CO₃²⁹⁺ as two crossed pairs: a two-sided bound from Temple's inequality, with the next level bounded by Sturmians

An electron moves around these fixed nuclei, with positions (x, y, z) in bohr:
  1: charge 6 at (0.14, 0, 0.168)
  2: charge 8 at (0.02, 0.12, −0.12)
  3: charge 8 at (0.02, −0.12, −0.12)
  4: charge 8 at (−0.1, 0, 0.168)
E is the ground-state energy. In atomic units, without the constant repulsion between the nuclei, H = −∇²/2 + V, where V is the sum over the nuclei of −(charge)/(distance from the nucleus). Write Δ for ∇².
A variational calculation with many Gaussians gives E ≈ −121.74 (computed). It guides the search, but the proof does not rely on it. The task is to bound E from both sides, without a basis set. Proved bounds are rounded outwards at each step, and the window comes from the printed bounds.

Let E₁ be the next level among states that are even in y, as the lowest one is. On these states (H − E)(H − E₁) ≥ 0, as no level lies between. For a trial state with mean ⟨H⟩ < E₁ and variance σ² = ⟨H²⟩ − ⟨H⟩², that gives
  ⟨H⟩ − σ²/(E₁ − ⟨H⟩) ≤ E ≤ ⟨H⟩ (Temple's inequality).
E₁ may be replaced by a proved lower bound that is still above ⟨H⟩, but not by a variational estimate, which is too high. So first bound E₁ from below.

Let T = (k² − ∇²)/2. By the Birman–Schwinger principle, H has as many levels below −k²/2 as −kT⁻¹V has eigenvalues above k. For one nucleus of charge Z, that operator's eigenvalues are Z/n, and its eigenfunctions are the Sturmians of shell n, which are hydrogen-like orbitals that all have the exponent k. Keep the shells n ≤ N on each nucleus, and raise its other eigenvalues to Z/(N + 1). In the inner product ⟨f|T|g⟩, that gives
  −kT⁻¹V ≤ C + F,
where the number C is the sum of Z/(N + 1) over the nuclei, and F is the sum of Z(1/n − 1/(N + 1)) times the projection on each shell that is kept. F has finite rank, so its eigenvalues are those of a small matrix of the Sturmians' overlaps. These are polynomials times exponentials, such as (1 + kR) exp(−kR) for two 1s Sturmians a distance R apart. If C plus F's second largest eigenvalue on these states is at most k, then E₁ ≥ −k²/2. Each step tries one more shell on each group of nuclei, up to N = 3, and keeps the best if it gains enough. Here are the smallest such k, rounded up, as shells are added, where N is listed for the groups of nuclei {1}, {2, 3} and {4}:
  N | size of the matrix | C | k | F's two largest eigenvalues | −k²/2, rounded down
  1, 1, 1 | 3 | 15.000 | 19.1 | 4.259, 4.008 | −182.5
  2, 1, 1 | 6 | 14.000 | 18.2 | 4.447, 4.155 | −165.7
  1, 2, 1 | 7 | 12.333 | 16.5 | 6.064, 4.144 | −136.2 (kept)
  1, 1, 2 | 6 | 13.667 | 18 | 5.382, 4.304 | −162.0
  2, 2, 1 | 10 | 11.333 | 15.9 | 6.262, 4.532 | −126.5
  1, 3, 1 | 16 | 11.000 | 15.7 | 7.298, 4.585 | −123.3 (kept)
  1, 2, 2 | 10 | 11.000 | 16.4 | 6.235, 5.344 | −134.5
  2, 3, 1 | 19 | 10.000 | 15.2 | 7.555, 5.110 | −115.6 (kept)
  1, 3, 2 | 19 | 9.667 | 15.4 | 7.576, 5.732 | −118.6
  3, 3, 1 | 25 | 9.500 | 15 | 7.866, 5.479 | −112.5
  2, 3, 2 | 22 | 8.667 | 14.8 | 8.022, 6.053 | −109.6 (kept)
  3, 3, 2 | 28 | 8.167 | 14.6 | 8.438, 6.328 | −106.6 (kept)
  2, 3, 3 | 28 | 8.000 | 14.6 | 8.563, 6.547 | −106.6
  3, 3, 3 | 34 | 7.500 | 14.4 | 9.031, 6.805 | −103.7 (kept)
At k = 14.4, the condition was verified in interval arithmetic, which proves E₁ ≥ −103.7.

Terms that are alike share a coefficient, and are written as sums:
  Σ is over all the nuclei
  Σ_A is over nucleus 1
  Σ_C is over nucleus 4
  Σ_K is over the pair (1, 4), 0.24 apart
  Σ_L is over the pair (2, 3), 0.24 apart
  Σ_M is over the pairs (1, 2) and (1, 3), 0.33 apart
  Σ_N is over the pairs (2, 4) and (3, 4), 0.33 apart
  Σ_T is over the triple (1, 2, 3)
Inside a sum, a, b and d are the electron's distances from the first, second and third nucleus. So |∇a| = 1 and Δa = 2/a, and c = ∇a·∇b is the cosine of the angle between the directions to the two nuclei. Also r² = x² + y² + z².

Now take ψ = P, with P a combination of Slater-like functions, so that Hψ = VP − ΔP/2. The variance is the mean square of Hψ/ψ − ⟨H⟩, the deviation of the local energy. The tables of regions show where that is large, but do not steer the search. Each round scans a fixed list of functions, with exponents and constants sized from the variational calculation, skipping any that are nearly combinations of those in use. Of the candidates that do not raise ⟨H⟩ too far, it keeps the one that gives the least σ². The others shown are sampled afterwards, favouring a low σ² or ⟨H⟩ but leaving out near-ties with the one kept. These rounds are only computed, and the last state is then treated rigorously.

Using the computed E, draw an exponent at random near 0.9√(−2E), and round it. Start with equal orbitals on all the nuclei, P = Σ(exp(−13a)).
Then ⟨H⟩ ≈ −112.8 and σ² ≈ 3100. Temple's correction is about 3100/9.1 ≈ 340.

Round 1. The variance comes from these regions:
  region | probability | share of σ² | mean deviation there
  within 0.1 of nucleus 1 | 10% | 39% | 50
  within 0.1 of nucleus 2 or 3 | 21% | 31% | 21
  within 0.1 of nucleus 4 | 10% | 15% | 24
  in between | 58% | 15% | −21
  over 0.3 from every nucleus | 1% | under 0.5% | −4
Some of the candidates have these Laplacians:
  f = exp(−13√(0.02 + r²)), Δf = (169r²/(0.02 + r²) + 13r²/((0.02 + r²)√(0.02 + r²)) − 39/√(0.02 + r²)) exp(−13√(0.02 + r²)).
  f = Σ_A(exp(−13a)/(0.5 + a)), Δf = Σ_A((−26/(a(0.5 + a)) + 169/(0.5 + a) − 2/(a(0.5 + a)²) + 26/(0.5 + a)² + 2/(0.5 + a)³) exp(−13a)).
  f = Σ_N(exp(−6.5a − 6.5b)), Δf = Σ_N((−13/a − 13/b + 84.5(1 + c)) exp(−6.5a − 6.5b)).
  f = Σ_M(ab exp(−10a − 10b)), Δf = Σ_M((2a/b + 2b/a − 20a(2 + c) − 20b(2 + c) + 2c + 200ab(1 + c)) exp(−10a − 10b)).
  f = Σ_L((a − b) exp(−13a) + (b − a) exp(−13b)), Δf = Σ_L((2/a − 2/b − 52 + 26b/a + 169a − 169b + 26c) exp(−13a) + (−2/a + 2/b − 52 + 26a/b − 169a + 169b + 26c) exp(−13b)).
With the coefficients that minimize σ² for each of the 90 candidates, the results include:
  function | its coefficient | ⟨H⟩ | σ²
  exp(−13√(0.02 + r²)) | 7.5 | −120.13 | 422
  Σ_A(exp(−13a)/(0.5 + a)) | −0.31 | −114.62 | 2400
  Σ_N(exp(−6.5a − 6.5b)) | 9.9 | −119.37 | 187
  Σ_M(ab exp(−10a − 10b)) | 310 | −118.63 | 319
  Σ_L((a − b) exp(−13a) + (b − a) exp(−13b)) | 1.7 | −113.76 | 2410
Keep Σ_N(exp(−6.5a − 6.5b)). Rounded, P = Σ(exp(−13a)) + 10 Σ_N(exp(−6.5a − 6.5b)).
Then ⟨H⟩ ≈ −119.4 and σ² ≈ 190. Temple's correction is about 190/16 ≈ 12.

Round 2. The variance comes from these regions:
  region | probability | share of σ² | mean deviation there
  within 0.1 of nucleus 1 | 3% | 15% | −10
  within 0.1 of nucleus 2 or 3 | 13% | 14% | −9
  within 0.1 of nucleus 4 | 12% | 11% | 7
  in between | 71% | 59% | 1
  over 0.3 from every nucleus | 1% | 1% | 8
Some of the candidates have these Laplacians:
  f = Σ_L(exp(−6.5a − 6.5b)), Δf = Σ_L((−13/a − 13/b + 84.5(1 + c)) exp(−6.5a − 6.5b)).
  f = Σ_K(exp(−10.4a − 2.6b)), Δf = Σ_K((−20.8/a − 5.2/b + 6.76(17 + 8c)) exp(−10.4a − 2.6b)).
With the coefficients that minimize σ² for each of the 89 candidates, the results include:
  function | its coefficient | ⟨H⟩ | σ²
  Σ_L(exp(−6.5a − 6.5b)) | 6.6 | −120.96 | 83.0
  Σ_K(exp(−10.4a − 2.6b)) | no gain (meaning under about 1%)
  Σ_T((a + b + d) exp(−4.4a − 4.4b − 4.4d)) | 11 | −120.69 | 118
  Σ_T(exp(−4.4a − 4.4b − 4.4d)) | 10 | −121.23 | 78.3
Keep Σ_T(exp(−4.4a − 4.4b − 4.4d)). Rounded, P = Σ(exp(−13a)) + 6 Σ_N(exp(−6.5a − 6.5b)) + 10 Σ_T(exp(−4.4a − 4.4b − 4.4d)).
Then ⟨H⟩ ≈ −121.2 and σ² ≈ 79. Temple's correction is about 79/18 ≈ 4.4.

Round 3. The variance comes from these regions:
  region | probability | share of σ² | mean deviation there
  within 0.1 of nucleus 1 | 4% | 32% | 4
  within 0.1 of nucleus 2 or 3 | 17% | 23% | −8
  within 0.1 of nucleus 4 | 7% | 6% | −2
  in between | 71% | 38% | 2
  over 0.3 from every nucleus | 1% | 1% | 8
Some of the candidates have these Laplacians:
  f = Σ_K((a² − b²) exp(−20a)), Δf = Σ_K((−120a + 40b²/a + 400a² − 400b² + 80bc) exp(−20a)).
  f = Σ_K((a − b)² exp(−6.5a − 6.5b)), Δf = Σ_K((4(a − b)/a − 13(a − b)²/a − 4(a − b)/b − 13(a − b)²/b + 4(1 − c) + 84.5(1 + c)(a − b)²) exp(−6.5a − 6.5b)).
  f = Σ_N(exp(−13b)/(0.5 + a)), Δf = Σ_N((−26/(b(0.5 + a)) + 169/(0.5 + a) − 2/(a(0.5 + a)²) + 26c/(0.5 + a)² + 2/(0.5 + a)³) exp(−13b)).
With the coefficients that minimize σ² for each of the 88 candidates, the results include:
  function | its coefficient | ⟨H⟩ | σ²
  Σ_T((a + b + d) exp(−4.4a − 4.4b − 4.4d)) | no gain
  Σ_K((a² − b²) exp(−20a)) | 6.1 | −121.43 | 39.8
  Σ_K((a − b)² exp(−6.5a − 6.5b)) | −31 | −121.49 | 35.5
  Σ_N(exp(−13b)/(0.5 + a)) | no gain
Keep Σ_K((a − b)² exp(−6.5a − 6.5b)). Rounded, P = Σ(exp(−13a)) + 3.5 Σ_N(exp(−6.5a − 6.5b)) + 8 Σ_T(exp(−4.4a − 4.4b − 4.4d)) − 30 Σ_K((a − b)² exp(−6.5a − 6.5b)).
Then ⟨H⟩ ≈ −121.5 and σ² ≈ 36. Temple's correction is about 36/18 ≈ 2.0.

Round 4. The variance comes from these regions:
  region | probability | share of σ² | mean deviation there
  within 0.1 of nucleus 1 | 4% | 16% | 1
  within 0.1 of nucleus 2 or 3 | 18% | 20% | −3
  within 0.1 of nucleus 4 | 6% | 23% | −9
  in between | 71% | 39% | 1.4
  over 0.3 from every nucleus | 1% | 2% | 8
Some of the candidates have these Laplacians:
  f = Σ_N(exp(−13b)/(0.2 + a)), Δf = Σ_N((−26/(b(0.2 + a)) + 169/(0.2 + a) − 2/(a(0.2 + a)²) + 26c/(0.2 + a)² + 2/(0.2 + a)³) exp(−13b)).
  f = Σ_N((a − b) exp(−13a)), Δf = Σ_N((2/a − 2/b − 52 + 26b/a + 169a − 169b + 26c) exp(−13a)).
  f = Σ_N(ab exp(−6.5a − 6.5b)), Δf = Σ_N((2a/b + 2b/a − 13a(2 + c) − 13b(2 + c) + 2c + 84.5ab(1 + c)) exp(−6.5a − 6.5b)).
  f = x² exp(−13√(0.05 + r²))/(0.05 + r²), Δf = (2/(0.05 + r²) − 91x²/((0.05 + r²)√(0.05 + r²)) − 14x²/(0.05 + r²)² + 169r²x²/(0.05 + r²)² + 65r²x²/((0.05 + r²)²√(0.05 + r²)) + 8r²x²/(0.05 + r²)³) exp(−13√(0.05 + r²)).
With the coefficients that minimize σ² for each of the 87 candidates, the results include:
  function | its coefficient | ⟨H⟩ | σ²
  Σ_N(exp(−13b)/(0.2 + a)) | 0.10 | −121.54 | 25.0
  Σ_L(exp(−6.5a − 6.5b)) | 2.2 | −121.59 | 19.5
  Σ_N((a − b) exp(−13a)) | 0.35 | −121.49 | 34.4
  Σ_N(ab exp(−6.5a − 6.5b)) | −6.8 | −121.50 | 32.9
  x² exp(−13√(0.05 + r²))/(0.05 + r²) | −3.7 | −121.51 | 33.4
Keep Σ_L(exp(−6.5a − 6.5b)). Rounded, P = Σ(exp(−13a)) + 3.6 Σ_N(exp(−6.5a − 6.5b)) + 6 Σ_T(exp(−4.4a − 4.4b − 4.4d)) − 30 Σ_K((a − b)² exp(−6.5a − 6.5b)) + 2 Σ_L(exp(−6.5a − 6.5b)).
Then ⟨H⟩ ≈ −121.6 and σ² ≈ 20. Temple's correction is about 20/18 ≈ 1.1.

Round 5. The variance comes from these regions:
  region | probability | share of σ² | mean deviation there
  within 0.1 of nucleus 1 | 3% | 27% | −2
  within 0.1 of nucleus 2 or 3 | 21% | 13% | −0.7
  within 0.1 of nucleus 4 | 5% | 33% | −8
  in between | 70% | 23% | 0.8
  over 0.3 from every nucleus | 1% | 4% | 8
Some of the candidates have these Laplacians:
  f = Σ_K(exp(−13b)/(0.2 + a)), Δf = Σ_K((−26/(b(0.2 + a)) + 169/(0.2 + a) − 2/(a(0.2 + a)²) + 26c/(0.2 + a)² + 2/(0.2 + a)³) exp(−13b)).
  f = Σ_C(exp(−13a)/(0.5 + a)), Δf = Σ_C((−26/(a(0.5 + a)) + 169/(0.5 + a) − 2/(a(0.5 + a)²) + 26/(0.5 + a)² + 2/(0.5 + a)³) exp(−13a)).
  f = Σ_N(exp(−20a − 20b)), Δf = Σ_N((−40/a − 40/b + 800 + 800c) exp(−20a − 20b)).
  f = z exp(−20√(0.02 + r²)), Δf = (400r²z/(0.02 + r²) + 20r²z/((0.02 + r²)√(0.02 + r²)) − 100z/√(0.02 + r²)) exp(−20√(0.02 + r²)).
  f = x² exp(−13√(0.02 + r²))/(0.02 + r²), Δf = (2/(0.02 + r²) − 91x²/((0.02 + r²)√(0.02 + r²)) − 14x²/(0.02 + r²)² + 169r²x²/(0.02 + r²)² + 65r²x²/((0.02 + r²)²√(0.02 + r²)) + 8r²x²/(0.02 + r²)³) exp(−13√(0.02 + r²)).
With the coefficients that minimize σ² for each of the 86 candidates, the results include:
  function | its coefficient | ⟨H⟩ | σ²
  Σ_K(exp(−13b)/(0.2 + a)) | 0.16 | −121.671 | 11.0
  Σ_C(exp(−13a)/(0.5 + a)) | 0.14 | −121.647 | 12.6
  Σ_N(exp(−20a − 20b)) | no gain
  z exp(−20√(0.02 + r²)) | no gain
  Σ_K((a² − b²) exp(−20a)) | 3.1 | −121.629 | 11.9
  x² exp(−13√(0.02 + r²))/(0.02 + r²) | −0.31 | −121.600 | 19.3
Keep Σ_K(exp(−13b)/(0.2 + a)). Rounded, P = Σ(exp(−13a)) + 3.5 Σ_N(exp(−6.5a − 6.5b)) + 6 Σ_T(exp(−4.4a − 4.4b − 4.4d)) − 37 Σ_K((a − b)² exp(−6.5a − 6.5b)) + 2 Σ_L(exp(−6.5a − 6.5b)) + 0.16 Σ_K(exp(−13b)/(0.2 + a)).
Then ⟨H⟩ ≈ −121.68 and σ² ≈ 11. Temple's correction is about 11/18 ≈ 0.61.

Round 6. The variance comes from these regions:
  region | probability | share of σ² | mean deviation there
  within 0.1 of nucleus 1 | 3% | 22% | −6
  within 0.1 of nucleus 2 or 3 | 20% | 23% | −0.9
  within 0.1 of nucleus 4 | 6% | 17% | −2
  in between | 70% | 31% | 0.6
  over 0.3 from every nucleus | 1% | 7% | 8
Some of the candidates have these Laplacians:
  f = Σ_L(ab exp(−6.5a − 6.5b)), Δf = Σ_L((2a/b + 2b/a − 13a(2 + c) − 13b(2 + c) + 2c + 84.5ab(1 + c)) exp(−6.5a − 6.5b)).
  f = Σ_C(exp(−20a)), Δf = Σ_C((400 − 40/a) exp(−20a)).
  f = Σ_A(a exp(−20a)), Δf = Σ_A((2/a − 80 + 400a) exp(−20a)).
With the coefficients that minimize σ² for each of the 85 candidates, the results include:
  function | its coefficient | ⟨H⟩ | σ²
  Σ_C(exp(−13a)/(0.5 + a)) | −0.088 | −121.678 | 10.8
  Σ_L(ab exp(−6.5a − 6.5b)) | −3.6 | −121.677 | 10.8
  Σ_N(exp(−20a − 20b)) | −19 | −121.681 | 9.44
  Σ_L(exp(−13b)/(0.2 + a) + exp(−13a)/(0.2 + b)) | −0.037 | −121.676 | 10.8
  Σ_C(exp(−20a)) | −0.18 | −121.687 | 9.76
  Σ_A(a exp(−20a)) | 1.5 | −121.681 | 8.92
  exp(−13√(0.02 + r²)) | −0.41 | −121.672 | 10.7
Keep Σ_A(a exp(−20a)). Rounded, P = Σ(exp(−13a)) + 3.5 Σ_N(exp(−6.5a − 6.5b)) + 6 Σ_T(exp(−4.4a − 4.4b − 4.4d)) − 33 Σ_K((a − b)² exp(−6.5a − 6.5b)) + 2 Σ_L(exp(−6.5a − 6.5b)) + 0.13 Σ_K(exp(−13b)/(0.2 + a)) + 1.5 Σ_A(a exp(−20a)).
Then ⟨H⟩ ≈ −121.68 and σ² ≈ 9.0. Temple's correction is about 9.0/18 ≈ 0.50.
One more round still finds a gain, but only six rounds were planned, so stop here.

For the last state kept, integration with interval arithmetic on boxes, with separate bounds at the nuclei and far away, gives −121.712 ≤ ⟨H⟩ ≤ −121.658 and σ² ≤ 9.18. Temple's correction is at most 9.18/17.9 ≤ 0.513, which proves −122.225 ≤ E ≤ −121.658, a window of 0.57.